Weighted cluster bounds for the Kondo lattice model on a chain with triangles and three sites per cell at n = 1

Spin-½ electrons move on an infinite one-dimensional lattice with sites A, B and C in each cell. Each site i also has a localized spin ½, labelled i′. Each cell's bonds, with the far end's cell offset in brackets, are of four types:
  α: A–B, B–A(1)
  β: A–C, C–A(1)
  γ: B–C
  δ: C–C(1)
Coordination numbers are 4 for A, 3 for B, and 5 for C.

  H = −Σ_bonds t T_ij + Σ_sites J_K S_i·S_i′,

with T_ij = Σ_σ (c†_iσ c_jσ + h.c.), n_i = n_i↑ + n_i↓ and S_i the spin at i. Here t = 1 and J_K = 3. There is n = 1 electron per site, and e is the ground-state energy per site. How well do clusters of 2 to 5 sites, and stars, bound e from below?

Bounds are rounded outwards (lower ones down, upper ones up), and levels are rounded down unless marked “about”. Unless stated otherwise, gaps and percentages come from the printed numbers.

Single bonds. Sharing each site's terms equally among its bonds writes H as a sum of two-site operators h.
  α, 2 per cell (1 = A, 2 = B): h = −T_12 + 0.75 S_1·S_1′ + S_2·S_2′. With N = 0 to 4 electrons the lowest levels are 0, −1.5075, −2.2242, −1.5075 and 0.
  β, 2 per cell (1 = A, 2 = C): h = −T_12 + 0.75 S_1·S_1′ + 0.6 S_2·S_2′. The levels are 0, −1.3787, −2.1216, −1.3787 and 0.
  γ, 1 per cell (1 = B, 2 = C): h = −T_12 + S_1·S_1′ + 0.6 S_2·S_2′. The levels are 0, −1.4807, −2.1813, −1.4807 and 0.
  δ, 1 per cell (1 = C, 2 = C): h = −T_12 + 0.6(S_1·S_1′ + S_2·S_2′). The levels are 0, −0.15 − 0.1√139 ≥ −1.3290, −2.0925, −0.15 − 0.1√139 ≥ −1.3290 and 0.
The minima add, so e ≥ [2 × (−2.2242) + 2 × (−2.1216) − 2.1813 − 2.0925]/3 = −4.3218.

Stars. Give each site its own terms and half of each of its bonds. Its neighbours then enter through a single orbital 2, with hopping ½√(Σt²).
  A: Σt² = 4 × 1², so h = −T_12 + 3 S_1·S_1′, with lowest levels 0, −1.125 − 0.125√145 ≥ −2.6302, −2.7711, −1.125 − 0.125√145 ≥ −2.6302 and 0 for N = 0 to 4.
  B: Σt² = 3 × 1², so h = −√0.75 T_12 + 3 S_1·S_1′, with lowest levels 0, −1.125 − 0.125√129 ≥ −2.5448, −2.6315, −1.125 − 0.125√129 ≥ −2.5448 and 0 for N = 0 to 4.
  C: Σt² = 5 × 1², so h = −√1.25 T_12 + 3 S_1·S_1′, with lowest levels 0, −1.125 − 0.125√161 ≥ −2.7111, −2.9121, −1.125 − 0.125√161 ≥ −2.7111 and 0 for N = 0 to 4.
So e ≥ [−2.7711 − 2.6315 − 2.9121]/3 ≥ −2.7716.

Upper bounds come from trial states. Uncorrelated sites, filled at random so as to minimize just the on-site terms, have energy −2.25. A Fermi sea among frozen local spins (hardly any net spin) gives e ≤ −1.7786. Matrix-product states of bond dimension 16, 40 and 100 give e ≤ −2.6547, −2.6786 and −2.6812. A gap is the distance from a lower bound to −2.6812, relative to the energy −2.25 + 2.6812 = 0.4312 gained over the uncorrelated sites.

Anderson's clusters. Averaging a ground state over the lattice's symmetries keeps its energy and gives equivalent terms equal means. So if a cluster operator h has the same total coefficient, for each type of term, as one cell of H − μ Σ n_i, then 3e − 3μ = ⟨h⟩, which is at least the lowest level λ of h over all sectors of particle number and Sᶻ. Each bound has its own best μ, and a cluster's means refer to a mixture of the lowest states of h with the right density. Several clusters (I, II, …) may share h, and then their λ add. In equal sharing, each of them counts once for every symmetric copy that it has per cell. The table gives the lower bound on e when each total is shared equally, and when the shares are optimized. Sites are named by position, so B1 is site B of cell 1.
row | sites | shape | bonds | largest sector | equal weights | optimized | gap | seconds
(a) | A0 B0 C0; C0 A1 C1 | triangle; triangle | 1α 1β 1γ; 2β 1δ | 56 | −3.2862 | −3.1405 | 107% | 0.1
(b) | B0 C0 A1 C1 | two triangles | 1α 2β 1γ 1δ | 346 | −2.9867 | −2.9808 | 69% | 0.2
(c) | B0 C0 A1 B1 C1 | three triangles | 2α 2β 2γ 1δ | 2252 | −2.8560 | −2.8560 | 41% | 0.5
(d) | A0 B0 C0 A1 C1 | three triangles | 2α 3β 1γ 1δ | 2252 | −2.8764 | −2.8394 | 37% | 3
No row reaches the star bound.

Number the sites as listed, from 1. Row (a) has bonds α 12, β 13, γ 23 in I and β 12 23, δ 13 in II. Its optimized weights, at μ = 0.25, round to
  h on I = −2 T_12 − 0.99 T_13 − T_23 + 3 S_1·S_1′ + 3 S_2·S_2′ − 0.11 n_1 − 0.25 n_2 − 0.25 n_3.
  h on II = −1.01(T_12 + T_23)/2 − T_13 + 3(S_1·S_1′ + S_3·S_3′)/2 − 0.14 n_2.
With 0, 1, 2, … electrons the lowest levels are about 0.00, −4.43, −6.852, −6.884, −6.851, −4.86, −1.22 on I; 0.00, −2.14, −3.288, −3.287, −3.263, −2.19, −0.28 on II. The proved minima give e ≥ [−6.8841 − 3.2878 + 0.25 × 3]/3 ≥ −3.1407. A separate certificate, not shown, has less rounded coefficients, and its own minima over all particle numbers give −3.1405.

Row (b) has bonds α 13, β 23 34, γ 12, δ 24. In its certificate, at μ = −0.19, h is the sum over rows of the coefficient times the average of the operators.
operators | equal share | mean at equal shares (uncertified) | optimized coefficient, rounded
T_ij on β bonds, total −2:
  T_23 | 1/2 | 0.46 | −1.18
  T_34 | 1/2 | 0.44 | −0.82
S_i·S_i′ on C, total 3:
  S_2·S_2′ | 1/2 | −0.53 | 2.69
  S_4·S_4′ | 1/2 | −0.57 | 0.31
n_i on C, total 0.19:
  n_2 | 1/2 | 0.99 | 0.1
  n_4 | 1/2 | 1.01 | 0.09
The terms that leave no choice add −2 T_13 − T_12 − T_24 + 3 S_3·S_3′ + 3 S_1·S_1′ + 0.19 n_3 + 0.19 n_1.
The levels are about 0.00, −4.46, −7.04, −8.30, −8.372, −7.91, −5.95, −2.99, 1.14. The proved minimum gives e ≥ [−8.3724 − 0.19 × 3]/3 = −2.9808. Equal weights let ⟨S_2·S_2′⟩ exceed ⟨S_4·S_4′⟩ by 0.04, and the optimum brings both to about −0.54.

Reweighting (b) gains 0.0059, or 1.9% of its gap at equal weights. By the unrounded bounds of separate runs, reweighting only S_i·S_i′ gives 51% of that gain, only n_i gives 3% and only T_ij gives 1%. Reweighting all but S_i·S_i′ gives 3%, all but n_i gives over 99% and all but T_ij gives 51%.

The gap 0.2996 of (b) splits among the terms of H by the difference of their uncertified means:
term | coefficient per site | mean in the bound | in the best trial state | part of the gap
T_ij on α bonds | −2/3 | 0.979 | 0.423 | 0.371
T_ij on β bonds | −2/3 | 0.463 | 0.402 | 0.041
T_ij on γ bonds | −1/3 | 0.351 | 0.407 | −0.019
T_ij on δ bonds | −1/3 | 0.923 | 0.406 | 0.172
S_i·S_i′ on A | 1 | −0.500 | −0.619 | −0.119
S_i·S_i′ on B | 1 | −0.559 | −0.649 | −0.090
S_i·S_i′ on C | 1 | −0.536 | −0.592 | −0.056

Result: −2.7716 ≤ e ≤ −2.6812, a gap of 21%. The lower bound comes from the stars, as worked above.